Frustrating spins 1 on a gyroelongated triangular pyramid

All 7 sites have spin s = 1. H = Σ J Sᵢ·Sⱼ over 15 bonds:
J = 2 on 1–7, 2–7, 3–7
J = 1 on 1–4, 1–5, 2–5, 2–6, 3–4, 3–6
J = x on 1–2, 1–3, 2–3, 4–5, 4–6, 5–6
As x rises from 0, bound the first point x* at which the ground state's total spin changes.

Bounds are rounded outwards (lower ones down, upper ones up), and the intercepts and slopes of the states' lines are rounded up. Percentages come from the printed bounds.

Write H = A + xB. For x ≤ 0, Lieb–Mattis applies to the sublattices {1,2,3} and {4,5,6,7}, of spins 3×1 = 3 and 4×1 = 4, so S = 1. Let E be the lowest energy with S = 1, and F that of the other 7 sectors. Certified diagonalization (<0.1 s) gives, at x = 0:
S | multiplets | energy ≥ | slope ⟨B⟩ ≤
0 | 36 | −13.822 | 2.619
1 | 91 | −15.579 | 5.653
2 | 105 | −13.876 | 5.734
3 | 84 | −11.316 | 5.839
4 | 49 | −7.879 | 5.950
The 3 sectors left out have energy ≥ −3.502.

Split B into solvable pieces, with S(…) summing spins:
  0.5 S(1,2,3)² ≥ 0
  0.5 S(4,5,6)² ≥ 0
Subtract the squares' s(s+1) terms, 3×2 = 6. So B ≥ −6. By Weyl, F ≥ −13.876 − 6x while E's state at x = 0 gives E ≤ −15.578 + 5.653x, so x* ≥ 1.702/11.653 ≥ 0.146.

E and F are concave, so they lie above their chords and below their states' lines ⟨A⟩ + x⟨B⟩. The spin holds while one of E's lines is under F's chords, and has changed once one of F's lines is under E's chords. A coarse scan first finds the spin changed at x = 1, so start there.
x = 1: E ≥ −11.365 with line −11.487 + 0.123x, and F ≥ −12.252 (S = 0) with line −10.948 − 1.302x.
  −15.578 + 5.653x minus F's chord is −1.702 at 0 and 2.327 at 1, so x* ≥ 1×1.702/4.029 ≥ 0.42.
  −10.948 − 1.302x minus E's chord is 4.631 at 0 and −0.885 at 1, so x* ≤ 1×4.631/5.516 ≤ 0.84.
x = 0.6: E ≥ −12.422 with line −15.105 + 4.475x, and F ≥ −12.442 (S = 0) with line −13.474 + 1.723x.
  −15.105 + 4.475x minus F's chord is −1.229 at 0 and 0.022 at 0.6, so x* ≥ 0.6×1.229/1.251 ≥ 0.5894.
  −13.474 + 1.723x minus E's chord is 2.105 at 0 and −0.0182 at 0.6, so x* ≤ 0.6×2.105/2.1232 ≤ 0.5949.
x = 0.592: E ≥ −12.4574 with line −15.1297 + 4.5143x, and F ≥ −12.4555 (S = 0) with line −13.4912 + 1.7497x.
  [0, 0.592] is safe: at worst, at 0.592, −12.457 < −12.456.
  −15.1297 + 4.5143x minus F's chord is −0.0017344 at 0.592 and 0.02088 at 0.6, so x* ≥ 0.592 + 0.008×0.0017344/0.0226144 ≥ 0.5926.
  −13.4912 + 1.7497x minus E's chord is 0.0020224 at 0.592 and −0.01938 at 0.6, so x* ≤ 0.592 + 0.008×0.0020224/0.0214024 ≤ 0.5928.

So 0.5926 ≤ x* ≤ 0.5928. The width is 0.034% of the lower end, and Weyl's bound reached 25% of that end. To first order in x, S = 0 would cross at (−13.822 + 15.579)/(5.653 − 2.619) ≈ 0.579. Classical spins start to cant near 0.529. Further diagonalization finds a ground state with S = 0 at x = 0.594, 1, 1.5, 2 and 3; S = 1 at x = 5 and 10.